Density-matrix bounds for H₂CAsH₂ as the C–As bond stretches, (7e, 7o)

The model geometry is Cs, with these bond lengths in Å: C–As 1.91; C–H1, C–H2 1.09; As–H3, As–H4 1.52. Angles: H1–C–As 120°, H3–As–C 97°. Dihedrals: H1–C–As–H3 52°, H2–C–As–H3 −146°. From there C–As is set to r = 1.6, 1.91, 2.3, 2.8, 3.2, 3.8 and 4.8 Å, the pieces moving rigidly. At each point H is the Coulomb Hamiltonian of 7 electrons in the 7 natural orbitals of a ²A′ CASSCF/cc-pVDZ solution, with 18 inner orbitals (13 a′, 5 a″) kept full. This finite model is defined by its integrals in double precision, and its lower bounds say nothing about the continuum.

Orbitals at 1.91 Å (Cs labels; main atomic weights):
1 (a′): σ(C–As, As–H); As 4p 54%, H3/H4 1s 23%
2 (a′): σ(C–As); As 4p 40%, C 2p 28%, H3/H4 1s 20%
3 (a″): σ(As–H); H3/H4 1s 54%, As 4p 44%
4 (a′): C 2p
5 (a″): σ*(As–H); As 4p 52%, H3/H4 1s 45%
6 (a′): σ*(C–As); As 4p 30%, As 4s 19%, C 2p 17%
7 (a′): σ*(C–As, As–H); As 4p 51%, H3/H4 1s 30%

E(r) is H's lowest doublet eigenvalue, in millihartree (mEh) from −2274.300 hartree. The correlation energy will mean its depth below Φ, the high-spin determinant of these orbitals with most weight in that state. How do the lower bounds hold up along this path, and what do they prove about its shape?

Energy bounds are rounded outwards (lower ones down, upper ones up). The gaps and percentages that follow come from the printed numbers.

⟨H⟩ is linear in the one- and two-electron density matrices (the moments), so its minimum under conditions that every state obeys is a lower bound, here certified in interval arithmetic. The minimizing moments are called the optimum. With annihilators a, occupations n = a†a and their total N, ⟨B†B⟩ ≥ 0 for any linear combination B of monomials aa (D), a†a† (Q) or a†a (G). For aaa (T1) or a†aa (T2), the three-electron terms cancel in ⟨B†B + BB†⟩ ≥ 0. With S_z = S = 1/2, the sum rules are ⟨X(N↑ − 4)⟩ = ⟨X(N↓ − 3)⟩ = ⟨XS₊⟩ = 0 for X = 1 or a†a.

Full CI gives the trial state Ψ (²A′), which is numerically exact, so the gaps below are the lower bounds' own slack.
r | natural occupations | weight of Φ | correlation energy | E ≤
1.6 Å | 1.99 1.98 1.97 1.00 0.03 0.02 0.01 | 0.96 | 46.5 | 19.631
1.91 Å | 1.98 1.97 1.97 1.00 0.03 0.03 0.02 | 0.96 | 49.8 | −50.064
2.3 Å | 1.98 1.97 1.93 1.00 0.07 0.03 0.03 | 0.93 | 60.6 | −30.642
2.8 Å | 1.98 1.97 1.74 1.00 0.26 0.03 0.03 | 0.82 | 88.6 | 11.880
3.2 Å | 1.98 1.97 1.50 1.00 0.50 0.03 0.03 | 0.66 | 124 | 30.260
3.8 Å | 1.98 1.97 1.22 1.00 0.78 0.03 0.03 | 0.49 | 176 | 38.912
4.8 Å | 1.97 1.97 1.05 1.00 0.95 0.03 0.03 | 0.39 | 229 | 40.888
At 3.8 Å and 4.8 Å, Φ is a poor reference. It may lie well above the Hartree–Fock determinant, which would make the relative gaps there look smaller.

Lower bounds, with each gap as a share of the correlation energy:
r | DQ | DQG | DQG+T1 | DQG+T1+T2
1.6 Å | −46.0 (141%) | 15.49 (8.9%) | 19.057 (1.2%) | 19.596 (0.075%)
1.91 Å | −109.8 (120%) | −53.84 (7.6%) | −50.530 (0.94%) | −50.092 (0.056%)
2.3 Å | −154.3 (204%) | −34.12 (5.7%) | −31.076 (0.72%) | −30.664 (0.036%)
2.8 Å | −238 (282%) | 8.73 (3.6%) | 11.472 (0.46%) | 11.863 (0.019%)
3.2 Å | −292 (260%) | 27.46 (2.3%) | 29.898 (0.29%) | 30.249 (0.0089%)
3.8 Å | −352 (222%) | 36.57 (1.3%) | 38.654 (0.15%) | 38.906 (0.0034%)
4.8 Å | −417 (200%) | 38.87 (0.88%) | 40.722 (0.072%) | 40.884 (0.0017%)
mean seconds | 0.5 | 0.8 | 1.4 | 10

Next is the DQG optimum, uncertified. An eigenvalue is the least value of a condition's mean square over B with coefficients of norm 1 (– if above −10⁻⁵).
r | DQG gap | largest difference from Ψ's occupations | T1 eigenvalue | T2 eigenvalue | gap closed by T1
1.6 Å | 4.141 | 0.0034 | −0.0034 | −0.0053 | 86%
1.91 Å | 3.776 | 0.0039 | −0.0037 | −0.0058 | 88%
2.3 Å | 3.478 | 0.0036 | −0.0047 | −0.0071 | 88%
2.8 Å | 3.15 | 0.0040 | −0.0062 | −0.0094 | 87%
3.2 Å | 2.80 | 0.0045 | −0.0076 | −0.011 | 87%
3.8 Å | 2.342 | 0.0073 | −0.0087 | −0.013 | 89%
4.8 Å | 2.018 | 0.0058 | −0.0092 | −0.014 | 92%

At 1.6 Å, where the DQG gap is largest in mEh, Ψ has the leading weights |2221000⟩ 0.963, |2111110⟩ 0.0085, |2201200⟩ 0.0054 (digits are occupations of that point's natural orbitals, in order). The DQG optimum violates T2, for example on orbitals 1 [σ(C–As)], 2 [σ(As–H)], 4 [on C] and 7 [σ*(C–As)]. Take B₁ = a†₄↓a₇↑a₄↑, B₂ = a†₇↓a₇↑a₂↑ and B₃ = a†₇↓a₇↑a₁↑ (braces are anticommutators).
rounded mean of | Ψ | DQG
{B₁†, B₁} = n₄↑(1−n₄↓)n₇↑ + (1−n₄↑)n₄↓(1−n₇↑) = n₄↓ − n₄↑n₄↓ + n₄↑n₇↑ − n₄↓n₇↑ | 0.0070 | 0.0081
{B₂†, B₂} = n₂↑n₇↑(1−n₇↓) + (1−n₂↑)(1−n₇↑)n₇↓ | 0.0020 | 0.0014
{B₃†, B₃} = n₁↑n₇↑(1−n₇↓) + (1−n₁↑)(1−n₇↑)n₇↓ | 0.0012 | 0.0012
{B₁†, B₂} = −[n₇↑ + (1−n₇↑)]a†₄↑a†₇↓a₄↓a₂↑ = −a†₄↑a†₇↓a₄↓a₂↑ | 0.0006 | 0.0008
{B₁†, B₃} = −[n₇↑ + (1−n₇↑)]a†₄↑a†₇↓a₄↓a₁↑ = −a†₄↑a†₇↓a₄↓a₁↑ | 0.0020 | 0.0031
{B₂†, B₃} = [n₇↑(1−n₇↓) − (1−n₇↑)n₇↓]a†₂↑a₁↑ = (n₇↑ − n₇↓)a†₂↑a₁↑ | −0.0005 | −0.0011
For B = B₁ − B₂ − 2B₃, the last column gives ⟨B†B + BB†⟩ = 0.0081 + 0.0014 + 4×0.0012 − 2×0.0008 − 4×0.0031 − 4×0.0011 = −0.0041, against 0.0026 in Ψ. Alone, this 3×3 block gives E ≥ 15.53, closing 1.0% of the gap.

That optimum also violates T1, for example on orbitals 3 [σ(As–H)], 4 [on C] and 5, 6 [σ*(As–H)]. Take B₁ = a₅↓a₄↓a₃↑ and B₂ = a₆↓a₅↓a₃↑.
rounded mean of | Ψ | DQG
{B₁†, B₁} = n₃↑n₄↓n₅↓ + (1−n₃↑)(1−n₄↓)(1−n₅↓) = 1 − n₃↑ − n₄↓ − n₅↓ + n₃↑n₄↓ + n₃↑n₅↓ + n₄↓n₅↓ | 0.0048 | 0.0030
{B₂†, B₂} = n₃↑n₅↓n₆↓ + (1−n₃↑)(1−n₅↓)(1−n₆↓) | 0.0019 | 0.0015
{B₁†, B₂} = −[n₃↑n₅↓ − (1−n₃↑)(1−n₅↓)]a†₄↓a₆↓ = (1 − n₃↑ − n₅↓)a†₄↓a₆↓ | −0.0027 | −0.0033
In the last column the cross term's size exceeds the Cauchy–Schwarz limit √(0.0030×0.0015) = 0.0021. For B = B₁ + B₂, ⟨B†B + BB†⟩ = 0.0030 + 0.0015 − 2×0.0033 = −0.0021, against 0.0013 in Ψ. Alone, this 2×2 block gives E ≥ 15.51, closing 0.5% of the gap.

At 1.91 Å, Ψ has the leading weights |2221000⟩ 0.958, |2201200⟩ 0.0054, |2111101⟩ 0.0040. The DQG optimum violates T1, for example on orbitals 2 [σ(C–As)], 3 [σ(As–H)], 5 [σ*(As–H)], 6 [σ*(C–As)] and 7 [σ*(C–As, As–H)]. Take B₁ = a₇↑a₆↑a₂↑ and B₂ = a₇↑a₅↑a₃↑.
rounded mean of | Ψ | DQG
{B₁†, B₁} = n₂↑n₆↑n₇↑ + (1−n₂↑)(1−n₆↑)(1−n₇↑) = 1 − n₂↑ − n₆↑ − n₇↑ + n₂↑n₆↑ + n₂↑n₇↑ + n₆↑n₇↑ | 0.0024 | 0.0022
{B₂†, B₂} = n₃↑n₅↑n₇↑ + (1−n₃↑)(1−n₅↑)(1−n₇↑) | 0.0020 | 0.0003
{B₁†, B₂} = [n₇↑ + (1−n₇↑)]a†₂↑a†₆↑a₅↑a₃↑ = a†₂↑a†₆↑a₅↑a₃↑ | −0.0020 | −0.0021
In the last column the cross term's size exceeds the Cauchy–Schwarz limit √(0.0022×0.0003) = 0.0008. For B = B₁ + B₂, ⟨B†B + BB†⟩ = 0.0022 + 0.0003 − 2×0.0021 = −0.0017, against 0.0004 in Ψ. Alone, this 2×2 block gains next to nothing.

That optimum also violates T2, for example on orbitals 2 [σ(C–As)], 3 [σ(As–H)], 5 [σ*(As–H)], 6 [σ*(C–As)] and 7 [σ*(C–As, As–H)]. Take B₁ = a†₂↓a₇↑a₃↑, B₂ = a†₃↓a₇↑a₂↑, B₃ = a†₃↓a₆↑a₂↑ and B₄ = a†₃↓a₅↑a₃↑, with {B₁†, B₃} = 0.
rounded mean of | Ψ | DQG
{B₁†, B₁} = (1−n₂↓)n₃↑n₇↑ + n₂↓(1−n₃↑)(1−n₇↑) = n₂↓ − n₂↓n₃↑ − n₂↓n₇↑ + n₃↑n₇↑ | 0.0135 | 0.0117
{B₂†, B₂} = n₂↑(1−n₃↓)n₇↑ + (1−n₂↑)n₃↓(1−n₇↑) | 0.0095 | 0.0079
{B₃†, B₃} = n₂↑(1−n₃↓)n₆↑ + (1−n₂↑)n₃↓(1−n₆↑) | 0.0066 | 0.0054
{B₄†, B₄} = n₃↑(1−n₃↓)n₅↑ + (1−n₃↑)n₃↓(1−n₅↑) | 0.0063 | 0.0048
{B₁†, B₂} = −[n₇↑ + (1−n₇↑)]a†₃↑a†₃↓a₂↓a₂↑ = −a†₃↑a†₃↓a₂↓a₂↑ | −0.0035 | −0.0055
{B₁†, B₄} = −[n₃↑ + (1−n₃↑)]a†₃↓a†₇↑a₅↑a₂↓ = −a†₃↓a†₇↑a₅↑a₂↓ | 0.0052 | 0.0065
{B₂†, B₃} = [n₂↑(1−n₃↓) − (1−n₂↑)n₃↓]a†₇↑a₆↑ = (n₂↑ − n₃↓)a†₇↑a₆↑ | 0.0056 | 0.0053
{B₂†, B₄} = [(1−n₃↓) + n₃↓]a†₂↑a†₇↑a₅↑a₃↑ = a†₂↑a†₇↑a₅↑a₃↑ | −0.0030 | −0.0022
{B₃†, B₄} = [(1−n₃↓) + n₃↓]a†₂↑a†₆↑a₅↑a₃↑ = a†₂↑a†₆↑a₅↑a₃↑ | −0.0020 | −0.0021
For B = B₁ + B₂ − B₃ − B₄, the last column gives ⟨B†B + BB†⟩ = 0.0117 + 0.0079 + 0.0054 + 0.0048 − 2×0.0055 − 2×0.0065 − 2×0.0053 + 2×0.0022 − 2×0.0021 = −0.0046, against 0.0093 in Ψ. Alone, this 4×4 block gains next to nothing.

At 4.8 Å, Ψ has the leading weights |2221000⟩ 0.391, |2201200⟩ 0.339, |2211100⟩ 0.241. The DQG optimum violates T2, for example on orbitals 3 [σ(C–As)], 5 [σ*(C–As)] and 6 [σ*(As–H)]. Take B₁ = n₆↓a₃↓, B₂ = n₆↑a₃↓ and B₃ = a†₆↑a₆↓a₅↑.
rounded mean of | Ψ | DQG
{B₁†, B₁} = n₃↓n₆↓ + (1−n₃↓)n₆↓ = n₆↓ | 0.0146 | 0.0156
{B₂†, B₂} = n₃↓n₆↑ + (1−n₃↓)n₆↑ | 0.0143 | 0.0154
{B₃†, B₃} = n₅↑(1−n₆↑)n₆↓ + (1−n₅↑)n₆↑(1−n₆↓) | 0.0070 | 0.0028
{B₁†, B₂} = n₃↓n₆↑n₆↓ + (1−n₃↓)n₆↑n₆↓ = n₆↑n₆↓ | 0.0078 | 0.0113
{B₁†, B₃} = a†₆↑a₆↓a₅↑a†₃↓a†₆↓a₆↓ = −a†₃↓a†₆↑a₆↓a₅↑ | −0.0001 | 0.0062
{B₂†, B₃} = a†₃↓a†₆↑a₆↑a†₆↑a₆↓a₅↑ = a†₃↓a†₆↑a₆↓a₅↑ | 0.0001 | −0.0062
For B = B₁ − B₂ − B₃, the last column gives ⟨B†B + BB†⟩ = 0.0156 + 0.0154 + 0.0028 − 2×0.0113 − 2×0.0062 − 2×0.0062 = −0.0136, against 0.0207 in Ψ. Alone, this 3×3 block gains next to nothing.

One point's lower bound and another's upper bound enclose E(4.8 Å) − E(1.91 Å), which the trial energies put at 90.952.
conditions | at least | at most | width over that
DQG | 38.87 − (−50.064) = 88.934 | 40.888 − (−53.84) = 94.728 | 6.4%
DQG+T1 | 40.722 − (−50.064) = 90.786 | 40.888 − (−50.530) = 91.418 | 0.69%
DQG+T1+T2 | 40.884 − (−50.064) = 90.948 | 40.888 − (−50.092) = 90.98 | 0.035%
DQG proves that 1.91 Å is the lowest of these points in this orbital space, whereas DQ cannot rule out 2.3 Å, 2.8 Å, 3.2 Å, 3.8 Å or 4.8 Å.